A moment hierarchy for Fe₇Mo as a sulfide-bridged trigonal prism with both ends capped

Sites 1, 5, 6, 7 are Fe³⁺ (s = 5/2); sites 2, 3, 4 are Fe²⁺ (s = 2); site 8 is Mo³⁺ (s = 3/2). H = Σ J Sᵢ·Sⱼ over 15 bonds (model values, cm⁻¹):
J = 300 on 5–6, 5–7, 5–8, 6–7, 6–8, 7–8
J = 200 on 1–2, 1–3, 1–4
J = 100 on 2–3, 2–4, 2–5, 3–4, 3–6, 4–7
It has 648,000 states and 6 site symmetries. Enclose its ground-state energy E₀.

Bounds are rounded outwards (lower ones down, upper ones up). Gaps and percentages come from the printed bounds.

Luttinger–Tisza. As a matrix, J + diag(μ) ⪰ 0 for μ = 303 on {1}, 248 on {2,3,4}, 368 on {5,6,7} and 351 on {8}. Then H + ½Σ μSᵢ² is a sum of squares, and E₀ ≥ −½Σ μ s(s+1) = −½(303×8.75 + 3×248×6 + 3×368×8.75 + 351×3.75) ≥ −9045.8. With s² instead, unentangled states have ⟨H⟩ ≥ −6279.8.

Or split H into solvable pieces and their symmetry images, and add up the minima. S(A) sums the spins on the sites A:
  50 S(1,2,3,4)² ≥ 50×(1/2)×(3/2) = 37.5
  150 S(5,6,7,8)² ≥ 0
  100 S₂·S(1,5) ≥ −100×2×(5 + 1) = −1200; likewise S₃·S(1,6) and S₄·S(1,7)
Pairs in several pieces get their full J: 2×100 = 200 on 1–2 (and pairs equivalent by symmetry). Subtract the squares' s(s+1) terms, 500×8.75 + 150×6 + 150×3.75 = 5837.5. So E₀ ≥ 37.5 − 3×1200 − 5837.5 = −9400.

From above, couple spins of sizes a and b to c (a ⊗ b → c), step by step. In a coupled state Sᵢ acts as gᵢS(A) (projection theorem), with g = 1 at first. Joining A to B adds the energy K times the product S(A)·S(B), where K = Σ J gᵢgⱼ over the bonds between them:
  Align S(2,7) to 9/2: g = 4/9 for s = 2 and 5/9 for s = 5/2.
  Align S(4,5) to 9/2: g = 4/9 for s = 2 and 5/9 for s = 5/2.
  S₆ with S₈, 5/2 ⊗ 3/2 → 1: product (2 − 8.75 − 3.75)/2 = −5.25, K = 300, energy −1575; g scales by (8.75 − 5.25)/2 = 7/4 and −3/4.
  S(2,7) with S(4,5), 9/2 ⊗ 9/2 → 2: product (6 − 24.75 − 24.75)/2 = −21.75, K = 100×(4/9)×(4/9) + 2×100×(4/9)×(5/9) + 300×(5/9)×(5/9) = 13100/81, energy −94975/27; g scales by 1/2 and 1/2.
  S₁ with S(6,8), 5/2 ⊗ 1 → 7/2: product (15.75 − 8.75 − 2)/2 = 2.5, K = 0, energy 0; g scales by (8.75 + 2.5)/15.75 = 5/7 and 2/7.
  S(2,4,5,7) with S₃, 2 ⊗ 2 → 4: product (20 − 6 − 6)/2 = 4, K = 2×100×(2/9) = 400/9, energy 1600/9; g scales by 1/2 and 1/2.
  S(1,6,8) with S(2,3,4,5,7), 7/2 ⊗ 4 → 1/2: product (0.75 − 15.75 − 20)/2 = −17.5, K = 2×200×(1/9)×(5/7) + 200×(1/2)×(5/7) + 100×(1/2)×(1/2) + 2×300×(5/36)×(1/2) + 2×300×(−3/14)×(5/36) = 9575/63, energy −47875/18.
So E₀ ≤ −1575 − 94975/27 + 1600/9 − 47875/18 < −7574.5, with S = 1/2.

Matrix-product states of spin 1/2 keeping 10, 30 and 90 multiplets (2 s) certify E₀ ≤ −7882.1, −7969.0 and −7977.7. From below, minimize ⟨H⟩ over moments that obey ⟨O†O⟩ ≥ 0 for O in a growing span of operators, and two commutator conditions that any ground state meets. Quadratics are Sᵢ·Sⱼ, Sᵢ×Sⱼ and the symmetric traceless tensors SᵢᵃSⱼᵇ (also with i = j). Gaps are relative to the best trial energy, −7977.7:
  the identity and the 8 spins, which is Luttinger–Tisza with the best μ (9 moments, <0.1 s): E₀ ≥ −9035.0, gap 13%
  + quadratics on the 15 bonds (78 moments, <0.1 s): E₀ ≥ −8221.8, gap 3.1%
  + quadratics on 27 pairs within distance 2 (100 moments, 0.2 s): E₀ ≥ −8152.0, gap 2.2%
  + quadratics on all 28 pairs (100 moments, 0.2 s): E₀ ≥ −8138.8, gap 2.0%
  + ⟨[H, Sᵢ·Sⱼ×Sₖ]⟩ = 0 (100 moments, 0.1 s): E₀ ≥ −8134.3, gap 2.0%
  + ⟨[O†, [H, O]]⟩ ≥ 0 (100 moments, 0.8 s): E₀ ≥ −8114.5, gap 1.7%
  + Sᵢ(Sⱼ·Sₖ) and Sᵢ·Sⱼ×Sₖ on connected sites (556 moments, 1 s): E₀ ≥ −8014.0, gap 0.46%
So −1001.75 ≤ E₀/8 ≤ −997.21. Entanglement gains at least −6279.8 + 7977.7 = 1697.9 cm⁻¹, and the enclosure's width, 36.3, is 2.1% of that.

The quadratics gain 896.2 in reaching −8138.8. That bound falls to −8248.3 (12% of the gain lost) without Sᵢ·Sⱼ, falls to −8944.4 (90% of the gain lost) without Sᵢ×Sⱼ and falls to −8142.7 (under 1% of the gain lost) without the tensors.

Uncertified mean ⟨Sᵢ·Sⱼ⟩ in the last relaxation (trial state in brackets), for 25 of the 28 pairs:
  distance 1: −3.71 (−3.69) on 3 pairs like 1–2, −0.22 (−0.24) on 3 pairs like 2–3, −5.16 (−5.13) on 3 pairs like 2–5, −3.20 (−3.22) on 3 pairs like 5–6, −1.43 (−1.40) on 3 pairs like 5–8
  distance 2: 1.44 (1.46) on 3 pairs like 1–5, 1.25 (1.21) on 6 pairs like 2–6
  distance 3: −3.11 (−3.28) on 1–8
The pieces' gap of 18% arises as the trial state's unrounded correlations give 50 S(1,2,3,4)² ≈ 159 against 37.5, 150 S(5,6,7,8)² ≈ 344 against 0 and 100 S₂·S(1,5) ≈ −881 against −1200.

With ⟨H⟩ at most the trial energy, quadratics and commutators certify that in any ground state ⟨Sᵢ·Sⱼ⟩, averaged over the 3 pairs like 2–3, is in [−1.25, 1.44], which leaves its sign open. Likewise S(S+1) ≤ 5.8, so the total spin is at most 3/2.